What an optimal P, Q and G certificate looks like

Example 1: vinyl fluoride, in 6-31G

Vinyl fluoride (C₂H₃F, SMILES C=CF, with its heavy atoms numbered from the left). Its nuclei are fixed at these points, in Å:
C1 0.195 −1.173 0
C2 −0.434 −0.019 0
F 0.225 1.15 0
H4 −0.355 −2.095 0
H5 1.269 −1.226 0
H6 −1.505 0.129 0
We keep 18 electrons in 30 localized RHF/6-31G orbitals, and freeze 6 core electrons. Filled in Hartree–Fock: 1 = σ(C1–C2), 2 = πz(C1–C2), 3 = σ(C1–H4), 4 = σ(C1–H5), 5 = σ(C2–F), 6 = σ(C2–H6), 7 = sp(F), 8 = pz(F), 9 = p(F). Empty: 10 = σ*(C1–C2), 11 = πz*(C1–C2), 12 = σ*(C1–H4), 13 = σ*(C1–H5), 14 = σ*(C2–F), 15 = σ*(C2–H6). Outer (empty, and beyond the valence shells): 16–19 = s, px, py, pz on C1; 20–23 = s, px, py, pz on C2; 24–27 = s, px, py, pz on F; 28 = s on H4; 29 = s on H5; 30 = s on H6.

H is the Hamiltonian in these orbitals, defined by its integrals rounded to doubles, and E₀ is its lowest singlet energy, in this finite basis and not the continuum. Energies are in millihartree, measured from the Hartree–Fock energy, rounded to −176.82640 hartree. Hartree–Fock means the solution that our iterations reach, which need not be the lowest. Bounds are proved, rounding errors included, and other numbers are only computed. The bounds are rounded outwards, and the windows between them come from the printed numbers. A solve can stop short of its optimum, usually by under 0.1 millihartree, so two solves of the same program can differ slightly.

A lower bound L comes from a semidefinite program that writes H − L as a sum of squares, plus terms that vanish at this electron number and spin. The P, Q and G conditions supply the squares O†O in which O is a sum of terms a_p a_q (P), of terms a†_p a†_q (Q), or of terms a†_p a_q and a constant (G).

An upper bound comes from a trial state, for which we try two or more choices of orbitals and starting point, suggested by a rough solve of a larger program that also has squares of cubic operators, and keep the most promising. Apart from the bound, we compute the state's second-order perturbation correction, from a random sample of its terms if there are too many to sum.

A selected-CI trial state of about 1 million determinants in localized orbitals gives E₀ ≤ −323.1, and second-order perturbation theory would lower its energy by 3.2. P, Q and G give E₀ ≥ −409.2, so the window between the bounds is 86.1 wide.

Each condition splits into blocks by the spin of O. Singlet P has the terms b(p,q) = (a_p↑ a_q↓ + a_q↑ a_p↓)/√2 and b(p,p) = a_p↑ a_p↓, and singlet Q has their adjoints. Singlet G has e(p,q) = (a†_p↑ a_q↑ + a†_p↓ a_q↓)/√2. For a triplet block we show one spin component, which carries the weight of all three. Every term of G has its Hartree–Fock mean subtracted. A block's weight is the sum of its squared coefficients, its rank counts its orthogonal squares that weigh over 1 millihartree, and its slack is the mean of its squares in the trial state. The slacks add up to the window, apart from rounding. A spin multiplet of squares counts once in the rank, and in full in the weight.
block | rank | weight | slack
singlet P | 217 | 16000 | 7.48
triplet P | 159 | 33000 | 9.98
singlet Q | 25 | 2800 | 5.16
triplet Q | 6 | 790 | 1.04
singlet G | 197 | 40000 | 47.20
triplet G | 118 | 17000 | 15.07

Let Z be a block's Gram matrix, so that its squares sum to Σ Z_AB A†B over its terms A and B. A term's weight is Z_AA. Completing the square on A splits off Z_AA O†O, with O = Σ_B (Z_AB/Z_AA) B. The bound is tight only if O nearly annihilates the ground state. If Hartree–Fock dominates that state, O is built mostly of terms that annihilate Hartree–Fock, and uses the other terms X to cancel what correlation leaves. If X is nearly orthogonal to the rest of those, its best coefficient is about −Σ_B c_B ⟨X†B⟩/⟨X†X⟩, where the c_B are the coefficients of the terms that annihilate Hartree–Fock. Below, means are in the trial state, in thousandths.

Singlet P. Here are some of its heaviest terms.
term | orbitals | weight
b(28,28) | outer s(H4) | 280
b(29,29) | outer s(H5) | 280
b(30,30) | outer s(H6) | 270
b(28,12) | outer s(H4) and σ*(C1–H4) | 230
b(29,13) | outer s(H5) and σ*(C1–H5) | 220
b(30,15) | outer s(H6) and σ*(C2–H6) | 220
b(29,4) | outer s(H5) and σ(C1–H5) | 210
b(24,24) | outer s(F) | 200

Complete the square on b(28,28). The largest term of O that doesn't annihilate Hartree–Fock is X = b(3,3), for σ(C1–H4), with ⟨X†X⟩ = 981. The largest that do are these.
term B | orbitals | coefficient | ⟨B†B⟩ | ⟨X†B⟩
b(28,28) | outer s(H4) | 1.00 | 0.71 | −26
b(12,12) | σ*(C1–H4) | 0.37 | 6.8 | −79
b(12,3) | σ*(C1–H4) and σ(C1–H4) | −0.31 | 4.6 | −6
b(28,3) | outer s(H4) and σ(C1–H4) | −0.31 | 0.64 | 5
b(28,12) | outer s(H4) and σ*(C1–H4) | 0.28 | 0.074 | −8
b(17,3) | outer px(C1) and σ(C1–H4) | 0.12 | 1.3 | 4
b(17,12) | outer px(C1) and σ*(C1–H4) | −0.10 | 0.13 | −3
b(21,3) | outer px(C2) and σ(C1–H4) | −0.09 | 1.4 | −1
These suggest −(−1.00·26 − 0.37·79 + 0.31·6 − 0.31·5 − 0.28·8 + 0.12·4 + 0.10·3 + 0.09·1)/981 = 0.057 for the coefficient of X, and the certificate has 0.075.
With only the terms that annihilate Hartree–Fock, ⟨O†O⟩ would be 3.7. With all its terms it is 0.41.

Complete the square on b(28,12). The largest term of O that doesn't annihilate Hartree–Fock is X = b(3,3), for σ(C1–H4), with ⟨X†X⟩ = 981. The largest that do are these.
term B | orbitals | coefficient | ⟨B†B⟩ | ⟨X†B⟩
b(28,12) | outer s(H4) and σ*(C1–H4) | 1.00 | 0.074 | −8
b(28,3) | outer s(H4) and σ(C1–H4) | −0.54 | 0.64 | 5
b(12,12) | σ*(C1–H4) | 0.53 | 6.8 | −79
b(28,28) | outer s(H4) | 0.35 | 0.71 | −26
b(12,3) | σ*(C1–H4) and σ(C1–H4) | −0.27 | 4.6 | −6
b(28,18) | outer s(H4) and outer py(C1) | −0.23 | 0.14 | 11
These suggest −(−1.00·8 − 0.54·5 − 0.53·79 − 0.35·26 + 0.27·6 − 0.23·11)/981 = 0.064 for the coefficient of X, and the certificate has 0.081.
With only the terms that annihilate Hartree–Fock, ⟨O†O⟩ would be 4.7. With all its terms it is 0.33.

Triplet P. Here are some of its heaviest terms.
term | orbitals | weight
a27↑ a8↑ | outer pz(F) and pz(F) | 1200
a28↑ a3↑ | outer s(H4) and σ(C1–H4) | 1100
a29↑ a4↑ | outer s(H5) and σ(C1–H5) | 1100
a25↑ a9↑ | outer px(F) and p(F) | 1100
a30↑ a6↑ | outer s(H6) and σ(C2–H6) | 1000
a24↑ a7↑ | outer s(F) and sp(F) | 900
a24↑ a9↑ | outer s(F) and p(F) | 810
a24↑ a8↑ | outer s(F) and pz(F) | 770

Complete the square on a27↑ a8↑. Its largest terms are these.
term B | orbitals | coefficient | ⟨B†B⟩
a27↑ a8↑ | outer pz(F) and pz(F) | 1.00 | 0.55
a24↑ a7↑ | outer s(F) and sp(F) | 0.65 | 0.76
a25↑ a9↑ | outer px(F) and p(F) | 0.40 | 1.1
a24↑ a5↑ | outer s(F) and σ(C2–F) | 0.31 | 2.9
a26↑ a5↑ | outer py(F) and σ(C2–F) | −0.26 | 2.8
With only the terms that annihilate Hartree–Fock, ⟨O†O⟩ would be 0.27. With all its terms it is 0.27.

Complete the square on a30↑ a6↑. Its largest terms are these.
term B | orbitals | coefficient | ⟨B†B⟩
a30↑ a6↑ | outer s(H6) and σ(C2–H6) | 1.00 | 0.081
a15↑ a6↑ | σ*(C2–H6) and σ(C2–H6) | 0.48 | 2.0
a30↑ a9↑ | outer s(H6) and p(F) | 0.12 | 1.2
a30↑ a5↑ | outer s(H6) and σ(C2–F) | −0.12 | 1.2
a17↑ a6↑ | outer px(C1) and σ(C2–H6) | 0.12 | 1.4
a21↑ a6↑ | outer px(C2) and σ(C2–H6) | −0.11 | 0.84
a25↑ a6↑ | outer px(F) and σ(C2–H6) | 0.10 | 5.7
With only the terms that annihilate Hartree–Fock, ⟨O†O⟩ would be 0.22. With all its terms it is 0.23.

Singlet Q. Here are some of its heaviest terms.
term | orbitals | weight
b(7,7)† | sp(F) | 380
b(6,6)† | σ(C2–H6) | 230
b(4,4)† | σ(C1–H5) | 230
b(3,3)† | σ(C1–H4) | 220
b(1,1)† | σ(C1–C2) | 210
b(9,9)† | p(F) | 180
b(8,8)† | pz(F) | 180
b(9,7)† | p(F) and sp(F) | 170

Complete the square on b(7,7)†. The largest term of O that doesn't annihilate Hartree–Fock is X = b(14,14)†, for σ*(C2–F), with ⟨X†X⟩ = 976. The largest that do are these.
term B | orbitals | coefficient | ⟨B†B⟩ | ⟨X†B⟩
b(7,7)† | sp(F) | 1.00 | 1.9 | −14
b(9,9)† | p(F) | 0.41 | 2.8 | −12
b(8,8)† | pz(F) | 0.39 | 3.2 | −12
b(5,5)† | σ(C2–F) | 0.27 | 6.5 | −69
b(14,5)† | σ*(C2–F) and σ(C2–F) | −0.16 | 12.6 | −5
b(11,8)† | πz*(C1–C2) and pz(F) | 0.08 | 11.6 | 1
These suggest −(−1.00·14 − 0.41·12 − 0.39·12 − 0.27·69 + 0.16·5 + 0.08·1)/976 = 0.042 for the coefficient of X, and the certificate has 0.061.
With only the terms that annihilate Hartree–Fock, ⟨O†O⟩ would be 6.7. With all its terms it is 1.8.

Triplet Q. Here are some of its heaviest terms.
term | orbitals | weight
a†14↑ a†5↑ | σ*(C2–F) and σ(C2–F) | 360
a†9↑ a†8↑ | p(F) and pz(F) | 110
a†24↑ a†7↑ | outer s(F) and sp(F) | 31
a†11↑ a†8↑ | πz*(C1–C2) and pz(F) | 25
a†8↑ a†7↑ | pz(F) and sp(F) | 25
a†8↑ a†5↑ | pz(F) and σ(C2–F) | 23
a†14↑ a†7↑ | σ*(C2–F) and sp(F) | 23
a†25↑ a†9↑ | outer px(F) and p(F) | 17

Complete the square on a†14↑ a†5↑. The largest term of O that doesn't annihilate Hartree–Fock is X = a†26↑ a†14↑, for outer py(F) and σ*(C2–F), with ⟨X†X⟩ = 980. The largest that do are these.
term B | orbitals | coefficient | ⟨B†B⟩ | ⟨X†B⟩
a†14↑ a†5↑ | σ*(C2–F) and σ(C2–F) | 1.00 | 3.6 | 7
a†24↑ a†7↑ | outer s(F) and sp(F) | 0.30 | 4.1 | 0
a†11↑ a†8↑ | πz*(C1–C2) and pz(F) | −0.27 | 6.9 | 0
a†14↑ a†7↑ | σ*(C2–F) and sp(F) | 0.25 | 5.1 | −2
a†25↑ a†9↑ | outer px(F) and p(F) | 0.22 | 4.1 | 0
a†27↑ a†8↑ | outer pz(F) and pz(F) | 0.22 | 5.1 | 0
a†24↑ a†5↑ | outer s(F) and σ(C2–F) | 0.20 | 14.3 | 0
a†26↑ a†5↑ | outer py(F) and σ(C2–F) | −0.17 | 13.2 | −3
These suggest −(1.00·7 − 0.25·2 + 0.17·3)/980 = −0.007 for the coefficient of X, and the certificate has −0.008.
With only the terms that annihilate Hartree–Fock, ⟨O†O⟩ would be 2.3. With all its terms it is 2.3.

Singlet G. Here are some of its heaviest terms.
term | orbitals | weight
e(8,27) | outer pz(F) → pz(F) | 930
e(7,24) | outer s(F) → sp(F) | 870
e(9,25) | outer px(F) → p(F) | 820
e(5,14) | σ*(C2–F) → σ(C2–F) | 770
e(1,10) | σ*(C1–C2) → σ(C1–C2) | 730
e(3,28) | outer s(H4) → σ(C1–H4) | 610
e(6,30) | outer s(H6) → σ(C2–H6) | 580
e(7,26) | outer py(F) → sp(F) | 570

Complete the square on e(8,27). The largest term of O that doesn't annihilate Hartree–Fock is X = e(27,8), for pz(F) → outer pz(F), with ⟨X†X⟩ = 992. The largest that do are these.
term B | orbitals | coefficient | ⟨B†B⟩ | ⟨X†B⟩
e(8,27) | outer pz(F) → pz(F) | 1.00 | 9.6 | −41
e(7,24) | outer s(F) → sp(F) | 0.52 | 4.1 | −32
e(9,25) | outer px(F) → p(F) | 0.41 | 7.5 | −44
e(5,14) | σ*(C2–F) → σ(C2–F) | 0.28 | 15.5 | −43
e(5,26) | outer py(F) → σ(C2–F) | −0.27 | 2.1 | 23
e(8,8) | pz(F) | −0.26 | 14.3 | 1
e(7,7) | sp(F) | −0.25 | 8.5 | 0
e(9,9) | p(F) | −0.25 | 11.6 | 1
These suggest −(−1.00·41 − 0.52·32 − 0.41·44 − 0.28·43 − 0.27·23 − 0.26·1 − 0.25·1)/992 = 0.095 for the coefficient of X, and the certificate has 0.125.
With only the terms that annihilate Hartree–Fock, ⟨O†O⟩ would be 59.5. With all its terms it is 1.4.

Complete the square on e(3,28). The largest term of O that doesn't annihilate Hartree–Fock is X = e(28,3), for σ(C1–H4) → outer s(H4), with ⟨X†X⟩ = 986. The largest that do are these.
term B | orbitals | coefficient | ⟨B†B⟩ | ⟨X†B⟩
e(3,28) | outer s(H4) → σ(C1–H4) | 1.00 | 1.5 | −26
e(3,12) | σ*(C1–H4) → σ(C1–H4) | 0.30 | 10.4 | −5
e(3,3) | σ(C1–H4) | −0.18 | 22.5 | −3
e(12,12) | σ*(C1–H4) | −0.16 | 17.2 | 0
e(4,28) | outer s(H4) → σ(C1–H5) | −0.10 | 0.066 | 2
e(28,28) | outer s(H4) | −0.10 | 2.0 | 3
e(4,12) | σ*(C1–H4) → σ(C1–H5) | −0.09 | 0.81 | 3
e(1,12) | σ*(C1–H4) → σ(C1–C2) | −0.08 | 0.64 | 3
These suggest −(−1.00·26 − 0.30·5 + 0.18·3 − 0.10·2 − 0.10·3 − 0.09·3 − 0.08·3)/986 = 0.028 for the coefficient of X, and the certificate has 0.037.
With only the terms that annihilate Hartree–Fock, ⟨O†O⟩ would be 2.9. With all its terms it is 0.45.

Triplet G. Here are some of its heaviest terms.
term | orbitals | weight
a†4↓ a29↑ | outer s(H5) → σ(C1–H5) | 640
a†3↓ a28↑ | outer s(H4) → σ(C1–H4) | 620
a†6↓ a30↑ | outer s(H6) → σ(C2–H6) | 610
a†8↓ a27↑ | outer pz(F) → pz(F) | 360
a†4↓ a13↑ | σ*(C1–H5) → σ(C1–H5) | 350
a†3↓ a12↑ | σ*(C1–H4) → σ(C1–H4) | 340
a†9↓ a25↑ | outer px(F) → p(F) | 340
a†5↓ a14↑ | σ*(C2–F) → σ(C2–F) | 290

Complete the square on a†4↓ a29↑. The largest term of O that doesn't annihilate Hartree–Fock is X = a†13↓ a4↑, for σ(C1–H5) → σ*(C1–H5), with ⟨X†X⟩ = 983. The largest that do are these.
term B | orbitals | coefficient | ⟨B†B⟩ | ⟨X†B⟩
a†4↓ a29↑ | outer s(H5) → σ(C1–H5) | 1.00 | 0.90 | 6
a†4↓ a13↑ | σ*(C1–H5) → σ(C1–H5) | 0.45 | 7.3 | 80
a†4↓ a17↑ | outer px(C1) → σ(C1–H5) | 0.22 | 0.34 | −6
a†4↓ a21↑ | outer px(C2) → σ(C1–H5) | −0.21 | 0.052 | −1
a†29↓ a29↑ | outer s(H5) | −0.10 | 0.57 | 0
a†4↓ a4↑ | σ(C1–H5) | 0.08 | 5.2 | 5
a†4↓ a18↑ | outer py(C1) → σ(C1–H5) | 0.08 | 0.38 | 1
These suggest −(1.00·6 + 0.45·80 − 0.22·6 + 0.21·1 + 0.08·5 + 0.08·1)/983 = −0.042 for the coefficient of X, and the certificate has −0.048.
With only the terms that annihilate Hartree–Fock, ⟨O†O⟩ would be 2.9. With all its terms it is 0.21.

Complete the square on a†5↓ a14↑. The largest term of O that doesn't annihilate Hartree–Fock is X = a†14↓ a5↑, for σ(C2–F) → σ*(C2–F), with ⟨X†X⟩ = 976. The largest that do are these.
term B | orbitals | coefficient | ⟨B†B⟩ | ⟨X†B⟩
a†5↓ a14↑ | σ*(C2–F) → σ(C2–F) | 1.00 | 6.5 | 69
a†8↓ a27↑ | outer pz(F) → pz(F) | 0.37 | 2.4 | 8
a†9↓ a25↑ | outer px(F) → p(F) | 0.35 | 1.9 | 7
a†5↓ a26↑ | outer py(F) → σ(C2–F) | −0.33 | 0.79 | −15
a†14↓ a24↑ | outer s(F) → σ*(C2–F) | −0.28 | 2.9 | −3
a†7↓ a24↑ | outer s(F) → sp(F) | 0.27 | 0.94 | 5
a†5↓ a24↑ | outer s(F) → σ(C2–F) | 0.24 | 0.45 | 3
a†14↓ a26↑ | outer py(F) → σ*(C2–F) | 0.23 | 3.7 | 7
These suggest −(1.00·69 + 0.37·8 + 0.35·7 + 0.33·15 + 0.28·3 + 0.27·5 + 0.24·3 + 0.23·7)/976 = −0.086 for the coefficient of X, and the certificate has −0.120.
With only the terms that annihilate Hartree–Fock, ⟨O†O⟩ would be 16.5. With all its terms it is 2.3.

Example 2: 1,2-difluoroethane with its C3–F4 bond stretched to 1.85 Å, in 6-31G

The definitions and methods carry over from above, with every symbol now referring to this example.

1,2-difluoroethane (C₂H₄F₂, SMILES FCCF, with its heavy atoms numbered from the left), with its C3–F4 bond stretched from 1.37 to 1.85 Å. Its nuclei are fixed at these points, in Å:
F1 0.193 −1.879 0
C2 −0.456 −0.674 0
C3 0.577 0.449 0
F4 −0.3 2.078 0
H5 −1.081 −0.634 0.898
H6 −1.081 −0.634 −0.898
H7 1.201 0.41 0.898
H8 1.201 0.41 −0.898
We keep 26 electrons in 40 localized RHF/6-31G orbitals, and freeze 8 core electrons. Filled in Hartree–Fock: 1 = s(F1), 2 = p(F1), 3 = pz(F1), 4 = σ(F1–C2), 5 = σ(C2–C3), 6 = σ(C2–H5), 7 = σ(C2–H6), 8 = σ(C3–F4), 9 = σ(C3–H7), 10 = σ(C3–H8), 11 = s(F4), 12 = p(F4), 13 = pz(F4). Empty: 14 = σ*(F1–C2), 15 = σ*(C2–C3), 16 = σ*(C2–H5), 17 = σ*(C2–H6), 18 = σ*(C3–F4), 19 = σ*(C3–H7), 20 = σ*(C3–H8). Outer (empty, and beyond the valence shells): 21–24 = s, px, py, pz on F1; 25–28 = s, px, py, pz on C2; 29–32 = s, px, py, pz on C3; 33–36 = s, px, py, pz on F4; 37 = s on H5; 38 = s on H6; 39 = s on H7; 40 = s on H8.

Energies are in millihartree, measured from the Hartree–Fock energy, rounded to −276.77237 hartree.

A selected-CI trial state of about 1 million determinants in localized orbitals gives E₀ ≤ −461.2, and second-order perturbation theory would lower its energy by 14.1. P, Q and G give E₀ ≥ −590.8, so the window between the bounds is 129.6 wide.

block | rank | weight | slack
singlet P | 339 | 18000 | 10.23
triplet P | 243 | 47000 | 15.16
singlet Q | 44 | 4500 | 8.75
triplet Q | 13 | 1200 | 1.65
singlet G | 336 | 58000 | 73.07
triplet G | 209 | 23000 | 20.61

Singlet P. Here are some of its heaviest terms.
term | orbitals | weight
b(39,39) | outer s(H7) | 280
b(37,37) | outer s(H5) | 270
b(38,17) | outer s(H6) and σ*(C2–H6) | 240
b(40,20) | outer s(H8) and σ*(C3–H8) | 230
b(33,33) | outer s(F4) | 210
b(21,21) | outer s(F1) | 190
b(35,33) | outer py(F4) and outer s(F4) | 180
b(39,9) | outer s(H7) and σ(C3–H7) | 180

Complete the square on b(39,39). The largest term of O that doesn't annihilate Hartree–Fock is X = b(9,9), for σ(C3–H7), with ⟨X†X⟩ = 982. The largest that do are these.
term B | orbitals | coefficient | ⟨B†B⟩ | ⟨X†B⟩
b(39,39) | outer s(H7) | 1.00 | 0.60 | −23
b(19,19) | σ*(C3–H7) | 0.38 | 7.4 | −83
b(39,19) | outer s(H7) and σ*(C3–H7) | 0.34 | 0.10 | −9
b(39,9) | outer s(H7) and σ(C3–H7) | −0.33 | 0.59 | 7
b(19,9) | σ*(C3–H7) and σ(C3–H7) | −0.30 | 4.8 | −12
b(29,19) | outer s(C3) and σ*(C3–H7) | 0.14 | 0.087 | 4
b(29,9) | outer s(C3) and σ(C3–H7) | −0.10 | 0.74 | 0
b(32,19) | outer pz(C3) and σ*(C3–H7) | 0.08 | 0.17 | 9
These suggest −(−1.00·23 − 0.38·83 − 0.34·9 − 0.33·7 + 0.30·12 + 0.14·4 + 0.08·9)/982 = 0.056 for the coefficient of X, and the certificate has 0.078.
With only the terms that annihilate Hartree–Fock, ⟨O†O⟩ would be 3.7. With all its terms it is 0.55.

Complete the square on b(35,33). The largest term of O that doesn't annihilate Hartree–Fock is X = b(11,8), for s(F4) and σ(C3–F4), with ⟨X†X⟩ = 950. The largest that do are these.
term B | orbitals | coefficient | ⟨B†B⟩ | ⟨X†B⟩
b(35,33) | outer py(F4) and outer s(F4) | 1.00 | 0.98 | 21
b(35,18) | outer py(F4) and σ*(C3–F4) | 0.21 | 1.7 | −4
b(35,35) | outer py(F4) | 0.13 | 0.90 | 6
b(34,33) | outer px(F4) and outer s(F4) | −0.13 | 1.3 | −11
b(29,8) | outer s(C3) and σ(C3–F4) | −0.11 | 0.75 | 2
These suggest −(1.00·21 − 0.21·4 + 0.13·6 + 0.13·11 − 0.11·2)/950 = −0.023 for the coefficient of X, and the certificate has −0.050.
With only the terms that annihilate Hartree–Fock, ⟨O†O⟩ would be 1.5. With all its terms it is 0.91.

Triplet P. Here are some of its heaviest terms.
term | orbitals | weight
a36↑ a13↑ | outer pz(F4) and pz(F4) | 1300
a24↑ a3↑ | outer pz(F1) and pz(F1) | 1300
a38↑ a7↑ | outer s(H6) and σ(C2–H6) | 1200
a40↑ a10↑ | outer s(H8) and σ(C3–H8) | 1200
a34↑ a12↑ | outer px(F4) and p(F4) | 1100
a22↑ a2↑ | outer px(F1) and p(F1) | 1100
a33↑ a11↑ | outer s(F4) and s(F4) | 1100
a21↑ a1↑ | outer s(F1) and s(F1) | 900

Complete the square on a36↑ a13↑. Its largest terms are these.
term B | orbitals | coefficient | ⟨B†B⟩
a36↑ a13↑ | outer pz(F4) and pz(F4) | 1.00 | 0.49
a33↑ a11↑ | outer s(F4) and s(F4) | 0.65 | 0.99
a34↑ a12↑ | outer px(F4) and p(F4) | 0.35 | 1.2
a35↑ a8↑ | outer py(F4) and σ(C3–F4) | −0.21 | 2.0
a35↑ a12↑ | outer py(F4) and p(F4) | 0.18 | 3.0
With only the terms that annihilate Hartree–Fock, ⟨O†O⟩ would be 0.26. With all its terms it is 0.26.

Complete the square on a22↑ a2↑. Its largest terms are these.
term B | orbitals | coefficient | ⟨B†B⟩
a22↑ a2↑ | outer px(F1) and p(F1) | 1.00 | 0.98
a21↑ a1↑ | outer s(F1) and s(F1) | 0.65 | 0.74
a24↑ a3↑ | outer pz(F1) and pz(F1) | 0.45 | 0.48
a23↑ a2↑ | outer py(F1) and p(F1) | 0.33 | 2.4
a21↑ a4↑ | outer s(F1) and σ(F1–C2) | 0.29 | 2.9
a22↑ a4↑ | outer px(F1) and σ(F1–C2) | −0.24 | 4.8
a23↑ a4↑ | outer py(F1) and σ(F1–C2) | 0.21 | 2.5
a23↑ a1↑ | outer py(F1) and s(F1) | −0.18 | 2.7
With only the terms that annihilate Hartree–Fock, ⟨O†O⟩ would be 0.28. With all its terms it is 0.29.

Singlet Q. Here are some of its heaviest terms.
term | orbitals | weight
b(1,1)† | s(F1) | 380
b(11,11)† | s(F4) | 370
b(7,7)† | σ(C2–H6) | 220
b(10,10)† | σ(C3–H8) | 220
b(3,3)† | pz(F1) | 190
b(2,2)† | p(F1) | 190
b(3,1)† | pz(F1) and s(F1) | 180
b(2,1)† | p(F1) and s(F1) | 180

Complete the square on b(1,1)†. The largest term of O that doesn't annihilate Hartree–Fock is X = b(14,14)†, for σ*(F1–C2), with ⟨X†X⟩ = 977. The largest that do are these.
term B | orbitals | coefficient | ⟨B†B⟩ | ⟨X†B⟩
b(1,1)† | s(F1) | 1.00 | 1.8 | −15
b(3,3)† | pz(F1) | 0.40 | 2.6 | −12
b(2,2)† | p(F1) | 0.39 | 2.7 | −12
b(4,4)† | σ(F1–C2) | 0.28 | 7.2 | −74
b(14,4)† | σ*(F1–C2) and σ(F1–C2) | 0.17 | 11.9 | 10
b(21,1)† | outer s(F1) and s(F1) | −0.07 | 6.7 | 0
These suggest −(−1.00·15 − 0.40·12 − 0.39·12 − 0.28·74 + 0.17·10)/977 = 0.045 for the coefficient of X, and the certificate has 0.066.
With only the terms that annihilate Hartree–Fock, ⟨O†O⟩ would be 6.6. With all its terms it is 2.1.

Triplet Q. Here are some of its heaviest terms.
term | orbitals | weight
a†14↑ a†4↑ | σ*(F1–C2) and σ(F1–C2) | 250
a†3↑ a†2↑ | pz(F1) and p(F1) | 130
a†18↑ a†8↑ | σ*(C3–F4) and σ(C3–F4) | 130
a†13↑ a†12↑ | pz(F4) and p(F4) | 100
a†13↑ a†8↑ | pz(F4) and σ(C3–F4) | 82
a†12↑ a†8↑ | p(F4) and σ(C3–F4) | 81
a†33↑ a†11↑ | outer s(F4) and s(F4) | 39
a†14↑ a†1↑ | σ*(F1–C2) and s(F1) | 28

Complete the square on a†14↑ a†4↑. The largest term of O that doesn't annihilate Hartree–Fock is X = a†23↑ a†14↑, for outer py(F1) and σ*(F1–C2), with ⟨X†X⟩ = 981. The largest that do are these.
term B | orbitals | coefficient | ⟨B†B⟩ | ⟨X†B⟩
a†14↑ a†4↑ | σ*(F1–C2) and σ(F1–C2) | 1.00 | 3.6 | −7
a†14↑ a†1↑ | σ*(F1–C2) and s(F1) | 0.33 | 4.7 | 1
a†21↑ a†1↑ | outer s(F1) and s(F1) | −0.30 | 3.6 | 0
a†24↑ a†3↑ | outer pz(F1) and pz(F1) | −0.22 | 2.0 | 0
a†21↑ a†4↑ | outer s(F1) and σ(F1–C2) | −0.22 | 14.6 | 0
These suggest −(−1.00·7 + 0.33·1)/981 = 0.007 for the coefficient of X, and the certificate has 0.009.
With only the terms that annihilate Hartree–Fock, ⟨O†O⟩ would be 2.4. With all its terms it is 2.4.

Singlet G. Here are some of its heaviest terms.
term | orbitals | weight
e(11,33) | outer s(F4) → s(F4) | 1100
e(3,24) | outer pz(F1) → pz(F1) | 960
e(13,36) | outer pz(F4) → pz(F4) | 960
e(1,21) | outer s(F1) → s(F1) | 860
e(2,22) | outer px(F1) → p(F1) | 800
e(12,34) | outer px(F4) → p(F4) | 800
e(4,14) | σ*(F1–C2) → σ(F1–C2) | 730
e(7,38) | outer s(H6) → σ(C2–H6) | 660

Complete the square on e(11,33). The largest term of O that doesn't annihilate Hartree–Fock is X = e(36,13), for pz(F4) → outer pz(F4), with ⟨X†X⟩ = 995. The largest that do are these.
term B | orbitals | coefficient | ⟨B†B⟩ | ⟨X†B⟩
e(11,33) | outer s(F4) → s(F4) | 1.00 | 5.0 | −38
e(13,36) | outer pz(F4) → pz(F4) | 0.51 | 11.2 | −46
e(12,34) | outer px(F4) → p(F4) | 0.45 | 8.6 | −49
e(8,35) | outer py(F4) → σ(C3–F4) | −0.33 | 4.2 | 31
e(12,35) | outer py(F4) → p(F4) | 0.24 | 2.6 | −26
e(13,13) | pz(F4) | −0.22 | 11.1 | 2
These suggest −(−1.00·38 − 0.51·46 − 0.45·49 − 0.33·31 − 0.24·26 − 0.22·2)/995 = 0.101 for the coefficient of X, and the certificate has 0.125.
With only the terms that annihilate Hartree–Fock, ⟨O†O⟩ would be 53.2. With all its terms it is 1.9.

Complete the square on e(4,14). The largest term of O that doesn't annihilate Hartree–Fock is X = e(14,4), for σ(F1–C2) → σ*(F1–C2), with ⟨X†X⟩ = 985. The largest that do are these.
term B | orbitals | coefficient | ⟨B†B⟩ | ⟨X†B⟩
e(4,14) | σ*(F1–C2) → σ(F1–C2) | 1.00 | 15.6 | −74
e(1,1) | s(F1) | 0.46 | 7.9 | 0
e(3,3) | pz(F1) | 0.43 | 10.7 | −1
e(2,2) | p(F1) | 0.43 | 11.2 | −1
e(23,23) | outer py(F1) | 0.37 | 4.9 | 0
e(22,22) | outer px(F1) | 0.36 | 7.3 | 0
e(4,23) | outer py(F1) → σ(F1–C2) | −0.35 | 2.2 | 15
e(24,24) | outer pz(F1) | 0.35 | 8.6 | 0
These suggest −(−1.00·74 − 0.43·1 − 0.43·1 − 0.35·15)/985 = 0.081 for the coefficient of X, and the certificate has 0.162.
With only the terms that annihilate Hartree–Fock, ⟨O†O⟩ would be 62.4. With all its terms it is 4.5.

Triplet G. Here are some of its heaviest terms.
term | orbitals | weight
a†9↓ a39↑ | outer s(H7) → σ(C3–H7) | 610
a†6↓ a37↑ | outer s(H5) → σ(C2–H5) | 590
a†13↓ a36↑ | outer pz(F4) → pz(F4) | 390
a†11↓ a33↑ | outer s(F4) → s(F4) | 390
a†3↓ a24↑ | outer pz(F1) → pz(F1) | 370
a†11↓ a11↑ | s(F4) | 350
a†12↓ a34↑ | outer px(F4) → p(F4) | 320
a†2↓ a22↑ | outer px(F1) → p(F1) | 320

Complete the square on a†9↓ a39↑. The largest term of O that doesn't annihilate Hartree–Fock is X = a†19↓ a9↑, for σ(C3–H7) → σ*(C3–H7), with ⟨X†X⟩ = 983. The largest that do are these.
term B | orbitals | coefficient | ⟨B†B⟩ | ⟨X†B⟩
a†9↓ a39↑ | outer s(H7) → σ(C3–H7) | 1.00 | 0.75 | 7
a†9↓ a19↑ | σ*(C3–H7) → σ(C3–H7) | 0.39 | 7.8 | 83
a†9↓ a29↑ | outer s(C3) → σ(C3–H7) | 0.17 | 0.15 | −3
a†39↓ a39↑ | outer s(H7) | −0.10 | 0.48 | 0
a†9↓ a28↑ | outer pz(C2) → σ(C3–H7) | −0.09 | 0.046 | −1
These suggest −(1.00·7 + 0.39·83 − 0.17·3 + 0.09·1)/983 = −0.040 for the coefficient of X, and the certificate has −0.046.
With only the terms that annihilate Hartree–Fock, ⟨O†O⟩ would be 2.5. With all its terms it is 0.24.

Complete the square on a†3↓ a24↑. The largest term of O that doesn't annihilate Hartree–Fock is X = a†24↓ a3↑, for pz(F1) → outer pz(F1), with ⟨X†X⟩ = 988. The largest that do are these.
term B | orbitals | coefficient | ⟨B†B⟩ | ⟨X†B⟩
a†3↓ a24↑ | outer pz(F1) → pz(F1) | 1.00 | 2.4 | 43
a†1↓ a21↑ | outer s(F1) → s(F1) | 0.66 | 0.93 | 10
a†2↓ a22↑ | outer px(F1) → p(F1) | 0.60 | 1.9 | 7
a†4↓ a23↑ | outer py(F1) → σ(F1–C2) | 0.45 | 0.80 | 3
a†4↓ a21↑ | outer s(F1) → σ(F1–C2) | 0.37 | 0.47 | 3
a†2↓ a23↑ | outer py(F1) → p(F1) | 0.30 | 0.95 | 3
a†4↓ a14↑ | σ*(F1–C2) → σ(F1–C2) | −0.28 | 7.2 | −8
a†1↓ a23↑ | outer py(F1) → s(F1) | −0.25 | 0.83 | −4
These suggest −(1.00·43 + 0.66·10 + 0.60·7 + 0.45·3 + 0.37·3 + 0.30·3 + 0.28·8 + 0.25·4)/988 = −0.061 for the coefficient of X, and the certificate has −0.083.
With only the terms that annihilate Hartree–Fock, ⟨O†O⟩ would be 12.0. With all its terms it is 1.9.